Band minimum with anisotropic spin–orbit coupling, in a hexagonal lattice with plane group p3

A spin-½ particle in the infinite plane has H = p² + p₁σy − 0.5 p₂σx + V, where p₁ and p₂ are the components of −i∇ along ∇x and across it (on the side of ∇y), and

V = 0.6 C₁ − 0.5 C₂ − 0.4 C₃
C₁ = sin(2x − y) − sin(x − 2y) − sin(x + y)
C₂ = cos 2x + cos 2y + cos(2x − 2y)
C₃ = sin 2x − sin 2y − sin(2x − 2y)

The coordinates are the phases bᵢ·r of the cell's reciprocal basis, so ∇² = ∂x² + ∂x∂y + ∂y², with energies in units of ħ²b₁²/2m. Reciprocal vectors G = (h, j) have integer entries, and |G|² = h² + hj + j². Bound its least energy E₁ over all Bloch vectors. Γ is the point k = 0.

Bounds are rounded outwards (lower ones down, upper ones up), and squared distances and the terms in a sum's upper bound are rounded up. Percentages come from the printed numbers.

Term by term V ≥ −(0.6×3 + 0.5×3 + 0.4×3) = −4.5, and subdividing the cell proves V ≥ v = −2.15. First bound E₀, the least energy of p² + V, whose eigenfunction is positive and so fully symmetric.

function | t = p² | mean square
f₁ = 1 | 0 | 1
f₂ = sin(2x − y) − sin(x − 2y) − sin(x + y) | 3 | 3/2
f₃ = cos 2x + cos 2y + cos(2x − 2y) | 4 | 3/2
f₄ = sin 2x − sin 2y − sin(2x − 2y) | 4 | 3/2

C₁f₁ = f₂
C₂f₁ = f₃
C₃f₁ = f₄
Vf₁ = 0.6 f₂ − 0.5 f₃ − 0.4 f₄

So f₁ has energy θ = 0, and squared couplings (after normalization) w₂ = 0.6²×(3/2) = 0.54, w₃ = 0.5²×(3/2) = 0.375 and w₄ = 0.4²×(3/2) = 0.24. Orthogonal to f₁, p² + V ≥ t + v ≥ 1 − 2.15 = −1.15. By the Schur complement, any E below −1.15 with Σ w/(t + v − E) ≤ θ − E is a lower bound. At E = −1.151 the sum is 0.54/2.001 + 0.615/3.001 ≤ 0.2699 + 0.2050 = 0.4749, and θ − E = 1.151, so E₀ ≥ −1.151. V averages 0 in f₂, so f₁ + u f₂ has energy (1.8 u + 4.5 u²)/(1 + 1.5 u²), and u = −0.19 gives E₀ ≤ −0.170. More functions give −0.3151 ≤ E₀ ≤ −0.3150.

Without V the least energy is min [p² − |p|] = −0.25, so E₁ ≥ −2.400. Multiplying the minimizing spinor plane wave by that eigenfunction gives E₁ ≤ E₀ − 0.25 ≤ −0.565. Completing squares, H = (p₁ + 0.5σy)² + (p₂ − 0.25σx)² − 0.3125 + V. A gauge field, even a matrix one, can't bring the kinetic energy below that of the spinor's modulus, so this diamagnetic inequality gives E₁ ≥ E₀ − 0.3125 ≥ −0.628. Or give a share s of p² to the spin terms and the rest to V, and add the two parts' least energies. These rows include the best of s = 0.1, 0.2, …, 0.9:

s | spin part ≥ | lattice part ≥ | E₁ ≥
0.3 | −0.834 | −0.435 | −1.269
0.5 | −0.500 | −0.579 | −1.079
0.7 | −0.358 | −0.836 | −1.194

The equal energies at ±k (time reversal) leave 1/2 of the zone, a quadrilateral with corners (2/3, −1/3), (1/3, 1/3), (1/3, −2/3) and (−1/3, 2/3). Keep 218 spinor waves, and use H ≥ p² − |p| − 2.15 on the rest, with |p| ≥ |G| − max |k|, in a Schur complement at energy 0.4, to get a lower matrix. Cut the domain into cells, and let μ be the lower matrix's least eigenvalue at k, which is at most the lowest band there. For any point c, μ − |k − c|² is concave in k, so its least value at the corners bounds the whole cell. With rounded entries, eight triangles give E₁ ≥ −0.588:

corners | μ there | c | squared distance to c | least difference
(1/6, 1/6), (0, 0), (−1/3, 2/3) | −0.518, −0.400, −0.528 | (−0.09, 0.43) | 0.068, 0.155, 0.058 | −0.586
(1/6, 1/6), (0, 1/2), (−1/3, 2/3) | −0.518, −0.449, −0.528 | (−0.09, 0.43) | 0.068, 0.020, 0.058 | −0.586
(1/6, 1/6), (1/3, 1/3), (0, 1/2) | −0.518, −0.528, −0.449 | (0.26, 0.26) | 0.027, 0.017, 0.063 | −0.545
(1/2, −1/2), (1/3, −2/3), (0, 0) | −0.448, −0.528, −0.400 | (0.23, −0.46) | 0.064, 0.033, 0.159 | −0.561
(1/2, 0), (1/3, 1/3), (1/6, 1/6) | −0.577, −0.528, −0.518 | (0.45, 0.07) | 0.004, 0.053, 0.063 | −0.581
(2/3, −1/3), (0, 0), (1/6, 1/6) | −0.528, −0.400, −0.518 | (0.43, −0.09) | 0.058, 0.155, 0.068 | −0.586
(2/3, −1/3), (1/2, −1/2), (0, 0) | −0.528, −0.448, −0.400 | (0.46, −0.23) | 0.033, 0.064, 0.159 | −0.561
(2/3, −1/3), (1/2, 0), (1/6, 1/6) | −0.528, −0.577, −0.518 | (0.45, −0.07) | 0.060, 0.011, 0.070 | −0.588

Ritz's value at M = (1/2, 0) gives E₁ ≤ −0.57619. The slack is the distance to the best upper bound, as a share of E₀ − E₁ ≈ 0.261. Now bisect the worst cell repeatedly, each half keeping its parent's bound if that is better. Here the corner values and distances aren't rounded.

method | E₁ ≥ | slack | time
diamagnetic | −0.628 | 20% | –
sharing, s = 0.5 | −1.079 | 193% | –
two triangles | −0.861 | 109% | 0.1 s
eight triangles | −0.587 | 4.1% | 0.6 s
30 triangles | −0.57632 | 0.050% | 2.3 s

So −0.57632 ≤ E₁ ≤ −0.57619. At Γ the band is at least −0.400, so the minimum isn't there. The spin terms gain between 1.04 and 1.05 times what they do without V. At other couplings:

spin–orbit terms times | E₀ − E₁ | without V | a near-best k
0.5 | [0.065, 0.066] | 0.063 | (0.25, 0)
1 | [0.261, 0.262] | 0.250 | (0.50, 0)
1.5 | [0.587, 0.588] | 0.563 | (0.24, 0.01)